The ground-state spin of Cr₇ as a ring of 7

All 7 sites are Cr³⁺ (s = 3/2). H = Σ J Sᵢ·Sⱼ over 7 bonds (model values, cm⁻¹):
J = 8 on 1–2, 1–7, 2–3, 3–4, 4–5, 5–6, 6–7
Without diagonalizing, which total spin from 1/2 to 21/2 has the least energy E(S)? M is the total Sᶻ.

Bounds are rounded outwards (lower ones down, upper ones up) unless marked “about”. Differences and the percentage come from the printed bounds.

Lieb–Mattis fails on the loop 1–2–3–4–5–6–7–1, with its 7 antiferromagnetic bonds. A best collinear state turns 2, 4, 6 down and frustrates 1–7, for an energy −126 + 2×18 = −90 and |M| = 3/2.

S(A) sums the spins on the sites A, and a ⊗ b → c gives the sizes of two spins and of their sum. In a coupled state Sᵢ acts as gᵢS(A) (projection theorem), with g = 1 at first. Joining A to B adds the energy K times the product S(A)·S(B), where K = Σ J gᵢgⱼ over the bonds between them:
  Align S(1,3) to 3: g = 1/2.
  Align S(5,7) to 3: g = 1/2.
  S(5,7) with S₆, 3 ⊗ 3/2 → 3/2: product (3.75 − 12 − 3.75)/2 = −6, K = 2×8×(1/2) = 8, energy −48; g scales by (12 − 6)/3.75 = 8/5 and −3/5.
  S(1,3) with S₂, 3 ⊗ 3/2 → 3/2: product (3.75 − 12 − 3.75)/2 = −6, K = 2×8×(1/2) = 8, energy −48; g scales by (12 − 6)/3.75 = 8/5 and −3/5.
  S(1,2,3) with S(5,6,7), 3/2 ⊗ 3/2 → 2: product (6 − 3.75 − 3.75)/2 = −0.75, K = 8×(4/5)×(4/5) = 5.12, energy −3.84; g scales by 1/2 and 1/2.
  S(1,2,3,5,6,7) with S₄, 2 ⊗ 3/2 → 1/2: product (0.75 − 6 − 3.75)/2 = −4.5, K = 2×8×(2/5) = 6.4, energy −28.8.
So min E ≤ −2×48 − 3.84 − 28.8 = −128.64, with S = 1/2. A matrix-product state certifies E(1/2) ≤ −149.48. Any sector with a lower bound above that is out.

Split H − 32M into solvable pieces, whose minima add up to a lower bound. M′ is a piece's own M:
  8 S₁·S₂ − 16M′ is least at 3/2 ⊗ 3/2 → 1: 8×(−2.75) − 16×1 = −38; likewise S₁·S₇, S₂·S₃, S₃·S₄, S₄·S₅, S₅·S₆ and S₆·S₇
The pieces' fields total 2×16 = 32 on every site. The sum is −7×38 = −266, so at M = S, E(S) ≥ −266 + 32S. That reaches −149.48 at S ≈ 3.64, and excludes S ≥ 9/2.

A moment bound minimizes ⟨H⟩ requiring only ⟨O†O⟩ ≥ 0 for spin polynomials O of a given degree (at degree 3, scalars and vectors on connected sites), and that S² acts as S(S+1) in the moments used. Optimality adds two facts about a sector's lowest state: ⟨[H, Sᵢ·Sⱼ×Sₖ]⟩ = 0, and ⟨[O, [H, O]]⟩ ≥ 0 for O = Σ c Sᵢ·Sⱼ. Certified bounds on E(S) (costs are for S = 1/2), with a dash where one wasn't run:
S | multiplets | degree 1 (3 moments, <0.1 s) ≥ | degree 2 (27, <0.1 s) ≥ | + optimality (27, <0.1 s) ≥ | + degree 3 (67, 0.1 s) ≥ | trial ≤
1/2 | 210 | −187.58 | −151.73 | −151.57 | −150.54 | −149.48
3/2 | 364 | −181.06 | −145.62 | −145.33 | −144.03 | −140.79
5/2 | 426 | −170.20 | −134.81 | – | – | –
7/2 | 400 | −154.99 | −118.98 | – | – | –
The spins not listed are already excluded.

Degree 1 removes none; degree 2 removes S = 3/2, 5/2 and 7/2. E(1/2) is enclosed to 1.06 cm⁻¹ (0.71% of 149.48). So the ground state has S = 1/2, and not the collinear 3/2. The lowest level of another spin lies between −144.03 + 149.48 = 5.45 and −140.79 + 150.54 = 9.75 cm⁻¹ higher. In H − hM, no higher spin crosses before h = 5.45 cm⁻¹, about 5.8 T at g = 2 (0.9337 cm⁻¹ per tesla).

Uncertified, symmetrized ⟨Sᵢ·Sⱼ⟩ at S = 1/2 in the last relaxation (trial state in brackets), for one bond of each symmetry class: −2.69 (−2.67) on 1–2.